Which solvable potential comes closest to a Song–Lin-type potential for bottomonium?

In the continuum in three dimensions, H = −0.2∇² + V(r), in GeV and GeV⁻¹, for two quarks of mass 5, with V(r) = −0.9/√r + 0.5√r. With n radial nodes, bound the levels (n = 0, ℓ = 0), (n = 0, ℓ = 2), (n = 1, ℓ = 1) and (n = 2, ℓ = 0) by pointwise comparison with solvable potentials. Errors, in brackets, are relative to the kinetic energy.

Bounds are rounded outwards (lower ones down, upper ones up). Errors and the gap come from the printed numbers.

Let U be V plus the centrifugal term. If U − W ≥ c everywhere, min–max puts each level above c plus W's level, and U − W ≤ c puts it below. Each c is proved in interval arithmetic, for rounded parameters. Only some of the forms tried are listed. On each side the last is the best, leaving aside any that barely improves on a simpler one. Errors are measured from the middle of the node count's interval.

For n = 0, ℓ = 0, U = −0.9/√r + 0.5√r, and a validated node count gives −0.1299 < E < −0.1298, with a kinetic energy near 0.370.
- The Coulomb form, W = 0.2[s(s − 1)/r² − b/r], has the level 0.2[−b²/(2n + 2s)²]. With s = 1 and b = 2.71: W = −0.542/r and U − W ≥ 0.1162, tightest at r ≈ 0.73. Adding 0.2[−(2.71/2)²] ≈ −0.36721 gives E ≥ −0.252 (33%).
- The Pöschl–Teller form, W = 0.2[α²s(s − 1)/sinh²(αr) − α²b(b + 1) sech²(αr)], has the level 0.2[−α²(b − s − 2n)²] if b > s + 2n. With α = 1.1, s = 0.81 and b = 1.78: W = −0.0372438/sinh²(1.1r) − 1.1975128 sech²(1.1r) and U − W ≥ 0.0348, tightest at r ≈ 0.28 and 1.3. Adding 0.2[−(1.1·0.97)²] ≈ −0.2277 gives E ≥ −0.193 (17%).
- From below, the search found no gain from moving s away from 1 in the Coulomb form.
- The oscillator form, W = 0.2[s(s − 1)/r² + b²r²], has the level 0.2[b(4n + 2s + 1)]. With s = 1 and b = 1.14: W = 0.25992r² and U − W ≤ −0.6468, tightest at r ≈ 1.1. Adding 0.2[1.14·3] ≈ 0.6840 gives E ≤ 0.038 (45%).
- The trigonometric Rosen–Morse form, W = 0.2[s(s − 1)α²/sin²(αr) − bα cot(αr)], has the level 0.2[−b²/(2n + 2s)² + α²(n + s)²] inside a wall at π/α. With α = 0.9, s = 1.2 and b = 2.87: W = 0.03888/sin²(0.9r) − 0.5166 cot(0.9r) and U − W ≤ −0.0451, tightest at r ≈ 0.35 and 1.4. Adding 0.2[1.08² − (2.87/2.4)²] ≈ −0.0527 gives E ≤ −0.097 (8.9%).
- From above, the search found no gain from moving s away from 1 in the oscillator form.
The gap is 26%. This is how far the two best curves lie from U:
r | 0.23 | 0.51 | 0.95 | 1.6 | 2.3
probability inside r | 2% | 15% | 50% | 87% | 98%
Pöschl–Teller, below | 0.022 | 0.056 | 0.022 | 0.025 | 0.161
trigonometric Rosen–Morse, above | 0.052 | 0.011 | 0.010 | 0.006 | 0.122

For n = 0, ℓ = 2, U = −0.9/√r + 0.5√r + 1.2/r², and a validated node count gives 0.55368 < E < 0.55369, with a kinetic energy near 0.344.
- Coulomb, with s = 3 and b = 7.79: W = 1.2/r² − 1.558/r and U − W ≥ 0.8422, tightest at r ≈ 2.3. Adding 0.2[−(7.79/6)²] ≈ −0.3371 gives E ≥ 0.505 (14%).
- Pöschl–Teller, with α = 0.3, s = 2.52 and b = 6.82: W = 0.0689472/sinh²(0.3r) − 0.9599832 sech²(0.3r) and U − W ≥ 0.88113, tightest at r ≈ 1.6 and 3.3. Adding 0.2[−(0.3·4.3)²] ≈ −0.33282 gives E ≥ 0.5483 (1.6%).
- Oscillator, with s = 3 and b = 0.493: W = 1.2/r² + 0.0486098r² and U − W ≤ −0.0802, tightest at r ≈ 2.6. Adding 0.2[0.493·7] ≈ 0.6902 gives E ≤ 0.610 (16%).
- Trigonometric Rosen–Morse, with α = 0.33, s = 3.57 and b = 8.47: W = 0.199829322/sin²(0.33r) − 0.55902 cot(0.33r) and U − W ≤ 0.56096, tightest at r ≈ 1.6 and 3.2. Adding 0.2[1.1781² − (8.47/7.14)²] ≈ −0.00387 gives E ≤ 0.5571 (0.99%).

For n = 1, ℓ = 1, U = −0.9/√r + 0.5√r + 0.4/r², and a validated node count gives 0.6503 < E < 0.6504, with a kinetic energy near 0.356.
- Coulomb, with s = 2 and b = 7.78: W = 0.4/r² − 1.556/r and U − W ≥ 0.8413, tightest at r ≈ 2.3. Adding 0.2[−(7.78/6)²] ≈ −0.3363 gives E ≥ 0.505 (41%).
- Pöschl–Teller, with α = 0.34, s = 1.61 and b = 6.57: W = 0.022706152/sinh²(0.34r) − 1.149870888 sech²(0.34r) and U − W ≥ 0.8325, tightest at r ≈ 0.87 and 3.7. Adding 0.2[−(0.34·2.96)²] ≈ −0.2026 gives E ≥ 0.629 (6.0%).
- Oscillator, with s = 2 and b = 0.392: W = 0.4/r² + 0.0307328r² and U − W ≤ 0.0787, tightest at r ≈ 3.4. Adding 0.2[0.392·9] ≈ 0.7056 gives E ≤ 0.785 (38%).
- Trigonometric Rosen–Morse, with α = 0.35, s = 2.57 and b = 7.31: W = 0.09885505/sin²(0.35r) − 0.5117 cot(0.35r) and U − W ≤ 0.5617, tightest at r ≈ 0.97 and 3.9. Adding 0.2[1.2495² − (7.31/7.14)²] ≈ 0.1026 gives E ≤ 0.665 (4.1%).

For n = 2, ℓ = 0, U = −0.9/√r + 0.5√r, and a validated node count gives 0.7450 < E < 0.7451, with a kinetic energy near 0.368.
- Coulomb, with s = 1 and b = 7.81: W = −1.562/r and U − W ≥ 0.8439, tightest at r ≈ 2.3. Adding 0.2[−(7.81/6)²] ≈ −0.3389 gives E ≥ 0.505 (65%).
- Pöschl–Teller, with α = 0.42, s = 0.71 and b = 6.49: W = −0.007264152/sinh²(0.42r) − 1.714964328 sech²(0.42r) and U − W ≥ 0.7734, tightest at r ≈ 0.30 and 3.9. Adding 0.2[−(0.42·1.78)²] ≈ −0.1118 gives E ≥ 0.661 (23%).
- Oscillator, with s = 1 and b = 0.331: W = 0.0219122r² and U − W ≤ 0.1997, tightest at r ≈ 4.1. Adding 0.2[0.331·11] ≈ 0.7282 gives E ≤ 0.928 (50%).
- Trigonometric Rosen–Morse, with α = 0.37, s = 1.62 and b = 5.81: W = 0.027500472/sin²(0.37r) − 0.42994 cot(0.37r) and U − W ≤ 0.5681, tightest at r ≈ 0.53 and 4.6. Adding 0.2[1.3394² − (5.81/7.24)²] ≈ 0.2300 gives E ≤ 0.799 (15%).

By these comparisons, the step from (n = 0, ℓ = 2) up to (n = 1, ℓ = 1) is between 0.071 and 0.117, which proves their order.